Temple and Lehmann bounds for a Jaffe halo in the d wave

In the continuum in three dimensions, H = −½∇² + V(r) (ħ = 1, unit mass), with V(r) = −0.5 ln(1 + 1/r). Bound the lowest level E with ℓ = 2, using N-term polynomials in r times r³ e^(−0.15r) or in r² times r³ e^(−0.0035r²) as reduced radial functions. Errors are relative to the binding energy.

Bounds are rounded outwards (lower ones down, upper ones up), and Temple's parameter ρ is rounded down. Errors and the gap come from the printed numbers.

Temple's bound, E ≥ ⟨H⟩ − σ²/(ρ − ⟨H⟩) with σ² = ⟨H²⟩ − ⟨H⟩², follows from (H − E)(H − ρ) ≥ 0. It needs a ρ above ⟨H⟩ and no higher than the rest of this sector's spectrum. Interval arithmetic shows V ≥ −0.000215 − 0.4855/r. That Coulomb potential, a constant plus ½[−b/r] with b = 0.971, adds ½[−b²/(2n + 6)²] to that constant for n nodes. It therefore has its second level at −0.000215 + ½[−(0.971/8)²] ≈ −0.007581, so take ρ = −0.0076. For reference, node counting gives −0.0130624091 < E < −0.0130624090. The tables give the N-term Ritz upper bound, that state's variance and Temple bound, and Lehmann's lower bound. Brackets give errors from the middle of the node count's interval.

For u = r³ e^(−0.15r), Hu/u = 0.45/r − 0.01125 − 0.5 ln(1/r + 1). ⟨1/r⟩ = 1/20 = 0.05 and ⟨ln(1/r + 1)⟩ ≈ 0.04856994, so ⟨H⟩ ≈ −0.01303497. The square is 0.2025/r² − 0.010125/r + 0.0001265625 − 0.45 ln(1/r + 1)/r + 0.01125 ln(1/r + 1) + 0.25 ln²(1/r + 1), so ⟨H²⟩ ≈ 0.00060750000 − 0.00050625000 + 0.00012656250 − 0.00130243108 + 0.00054641181 + 0.00069832804 ≈ 0.00017012127 and σ² ≈ 2.108×10⁻⁷. Temple subtracts (2.108×10⁻⁷)/0.005435 ≈ 0.00003879.
With u normalized and ru added, the matrices of 1, H and H² are S ≈ [[1, 23.3333], [23.3333, 622.222]], H ≈ [[−0.013035, −0.300474], [−0.300474, −7.42465]] and G ≈ [[0.000170121, 0.00389716], [0.00389716, 0.0935901]]. From the unrounded entries, Ritz's equation is λ² + 0.019455151λ + 0.000083513188 ≈ 0. Lehmann's bound, the best Temple bound in the span, is the root below ρ of det(G − ρH − λ(H − ρS)), here λ² + 0.0075390877λ − 0.000072333071 ≈ 0.
N | Ritz | its σ² | its Temple bound | Lehmann
1 | −0.0130349 (0.21%) | 2.11×10⁻⁷ | −0.013074 (0.089%) | −0.013074 (0.089%)
2 | −0.0130611 (0.010%) | 1.06×10⁻⁷ | −0.013081 (0.14%) | −0.0130724 (0.076%)
3 | −0.01306174 (0.0051%) | 6.65×10⁻⁸ | −0.013074 (0.089%) | −0.0130692 (0.052%)
4 | −0.01306219 (0.0017%) | 3.28×10⁻⁸ | −0.0130682 (0.044%) | −0.0130658 (0.026%)
6 | −0.013062375 (0.00026%) | 9.95×10⁻⁹ | −0.0130642 (0.014%) | −0.0130635 (0.0084%)
8 | −0.0130624009 (0.000062%) | 3.87×10⁻⁹ | −0.01306311 (0.0054%) | −0.01306283 (0.0032%)
At N = 8 (1.5 s), the Ritz state's innermost 1% of probability carries 95% of σ², and its outermost 1% carries under 1%. The node count's ρ = −0.00746 would take Lehmann's bound to −0.01306263 (0.0017%).

For u = r³ e^(−0.0035r²), Hu/u = 0.0245 − 0.0000245r² − 0.5 ln(1/r + 1). ⟨r²⟩ = 500 and ⟨ln(1/r + 1)⟩ ≈ 0.04900608, so ⟨H⟩ ≈ −0.0122530. The square is 0.00060025 − 0.0000012005r² + 0.00000000060025r⁴ − 0.0245 ln(1/r + 1) + 0.0000245r² ln(1/r + 1) + 0.25 ln²(1/r + 1), so ⟨H²⟩ ≈ 0.00060025 − 0.00060025 + 0.00019294 − 0.00120065 + 0.00051682 + 0.00065871 ≈ 0.00016782 and σ² ≈ 0.00001768. Temple subtracts 0.00001768/0.004653 ≈ 0.003800.
Adding r²u gives S ≈ [[1, 500], [500, 321429]], H ≈ [[−0.012253, −6.17243], [−6.17243, −3356.33]] and G ≈ [[0.000167821, 0.0825445], [0.0825445, 44.5768]]. From the unrounded entries, Ritz's equation is λ² + 0.0157133λ + 0.0000423695 ≈ 0. Lehmann's is λ² + 0.00879284λ − 0.000112197 ≈ 0.
N | Ritz | its σ² | its Temple bound | Lehmann
1 | −0.01225 (6.2%) | 0.0000177 | −0.0161 (23%) | −0.0161 (23%)
2 | −0.01225 (6.2%) | 0.0000174 | −0.0160 (22%) | −0.0159 (22%)
3 | −0.01285 (1.6%) | 9.37×10⁻⁶ | −0.0147 (13%) | −0.0142 (8.7%)
4 | −0.01286 (1.5%) | 9.22×10⁻⁶ | −0.0147 (13%) | −0.0142 (8.7%)
6 | −0.012988 (0.57%) | 5.82×10⁻⁶ | −0.0141 (7.9%) | −0.01364 (4.4%)
8 | −0.013027 (0.27%) | 3.95×10⁻⁶ | −0.01376 (5.3%) | −0.01343 (2.8%)
At N = 8 (1.4 s), the Ritz state's innermost 1% of probability carries 66% of σ², and its outermost 1% carries 3%.

With ρ = −0.0076, the tables give at best −0.01306283 ≤ E ≤ −0.0130624009, a gap of 0.0033%.